The second electron miniband of a GaAs/AlGaAs superlattice with seven layers in 30.2 nm

At zero in-plane momentum, an electron's envelope u(z) has H = −(d/dz) p (d/dz) + V, with p = (38.1/m) meV nm² for a relative mass m. These model layers repeat without end:

layer | material | d (nm) | V (meV) | m
1 | Al0.3Ga0.7As | 1.2 | 250 | 0.092
2 | GaAs | 7 | 0 | 0.067
3 | Al0.2Ga0.8As | 3 | 165 | 0.084
4 | GaAs | 6 | 0 | 0.067
5 | Al0.1Ga0.9As | 3 | 85 | 0.075
6 | Al0.2Ga0.8As | 3 | 165 | 0.084
7 | GaAs | 7 | 0 | 0.067

Enclose miniband 2 for all Bloch vectors, in meV.

All bounds are rounded outwards (lower ones down, upper ones up). Widths, gaps and percentages come from the printed bounds.

A free (Neumann) cut lets u jump, so it can only lower the levels. A hard (Dirichlet) one forces u = 0, and can only raise them. Neither leaves any dependence on the Bloch vector. Cutting all seven interfaces leaves boxes with levels V + p(jπ/d)², from j = 0 if free and j = 1 if hard. Here p ≈ 414, 569, 453.6, 569, 508, 453.6, 569 and pπ²/d² ≈ 2838, 115, 497, 156, 557, 497, 115. Rounded outwards, the free levels start 0, 0, 0 and the hard ones 115, 115, 156.

Cutting through the middles of layers 1, 3 and 6 leaves three wells.

between layers | lowest free levels ≥ | lowest hard levels ≤
1 and 3 | 31.2, 140.8 | 65.7, 264.5
3 and 6 | 40.0 | 53.8, 192.9
6 and 1 | 31.2, 140.8 | 65.7, 264.5

Sorted, these put miniband 2 in [31.2, 65.7] and miniband 3 above 40.0, which doesn't separate them.

Each level is certified by a count. A layer's solution with end values u and w gives ⟨H − E⟩ = a(u² + w²) − 2buw, where q = √(|E − V|/p), a = pq cot qd and b = pq/sin qd (hyperbolic if E < V). Adding these forms gives an exact Schur complement, a cyclic matrix in which neighbouring interfaces couple by −b (the last by +b if u is antiperiodic). So the levels below E number Σ ⌊qd/π⌋, over layers with E > V, plus that matrix's negative pivots (Wittrick–Williams).

By Floquet theory the bottom of miniband 2 is the second antiperiodic level. At E = 43.7, with p and q unrounded in the later columns:

layer | E − V | q | qd | a | b
1 | −206.3 | 0.7058 | 0.847 | 423.93 | 307.06
2 | 43.7 | 0.2772 | 1.941 | −61.09 | 169.06
3 | −121.3 | 0.5171 | 1.551 | 256.62 | 104.11
4 | 43.7 | 0.2772 | 1.663 | −14.62 | 158.32
5 | −41.3 | 0.2851 | 0.855 | 208.75 | 150.32
6 | −121.3 | 0.5171 | 1.551 | 256.62 | 104.11
7 | 43.7 | 0.2772 | 1.941 | −61.09 | 169.06

From the interface before layer 1, the diagonal is 362.84, 362.84, 195.53, 242.00, 194.13, 465.37, 195.53 and the corner entry 169.06. These rounded entries have pivots 363, 103, −82.0, 374, 127, 288, 4.9, of the same signs as the exact ones, so the count is 0 + 1 = 1 and the bottom is above 43.7.

The top of miniband 2 is the second periodic level. At E = 47.8:

layer | E − V | q | qd | a | b
1 | −202.2 | 0.6988 | 0.839 | 422.43 | 307.76
2 | 47.8 | 0.2899 | 2.029 | −81.42 | 183.88
3 | −117.2 | 0.5083 | 1.525 | 253.49 | 105.34
4 | 47.8 | 0.2899 | 1.740 | −28.09 | 167.25
5 | −37.2 | 0.2706 | 0.812 | 205.00 | 152.07
6 | −117.2 | 0.5083 | 1.525 | 253.49 | 105.34
7 | 47.8 | 0.2899 | 2.029 | −81.42 | 183.88

From the interface before layer 1, the diagonal is 341.01, 341.01, 172.07, 225.40, 176.91, 458.49, 172.07 and the corner entry −183.88. These rounded entries have pivots 341, 63.3, −362, 256, 67.6, 117, −7.9, of the same signs as the exact ones, so the count is 0 + 2 = 2 and the top is below 47.8.

Bisecting on the same count gives the levels for each choice of cut:

cut at | bottom ≥ | top ≤ | excess over the last row's width | time
every interface | 0 | 115 | 2797% | –
every barrier | 31.2 | 65.7 | 769% | 0.4 s
middle of layer 1 only | 35.2 | 56.5 | 437% | 0.1 s on average
middle of layer 2 only | 37.8 | 48.0 | 157% | –
middle of layer 3 only | 40.7 | 52.1 | 187% | –
middle of layer 4 only | 41.0 | 56.5 | 290% | –
middle of layer 5 only | 37.8 | 53.2 | 288% | –
middle of layer 6 only | 43.74 | 47.76 | 1.3% | –
middle of layer 7 only | 41.68 | 51.35 | 144% | –
no cut | 43.78 | 47.75 | – | 0.1 s

The free cut in layer 1 loses about 8.6 at the bottom. Adding γu² just after it and subtracting γu² just before it changes nothing in the uncut crystal, but makes the bound 43.05 at γ = −210, 43.78 at γ = −420 and 43.58 at γ = −840 meV nm. These γ are chosen from the uncut crystal's edge state, as about half, once and twice its p(du/dz)/u ≈ −419 there.

With no cut, the bottom is also at most 43.79 and the top at least 47.74, so the width lies in [3.95, 3.97]. Miniband 1 ends in [34.88, 34.89], so the gap below lies in [8.89, 8.91]. Miniband 3 starts in [57.21, 57.22], so the gap above lies in [9.46, 9.48].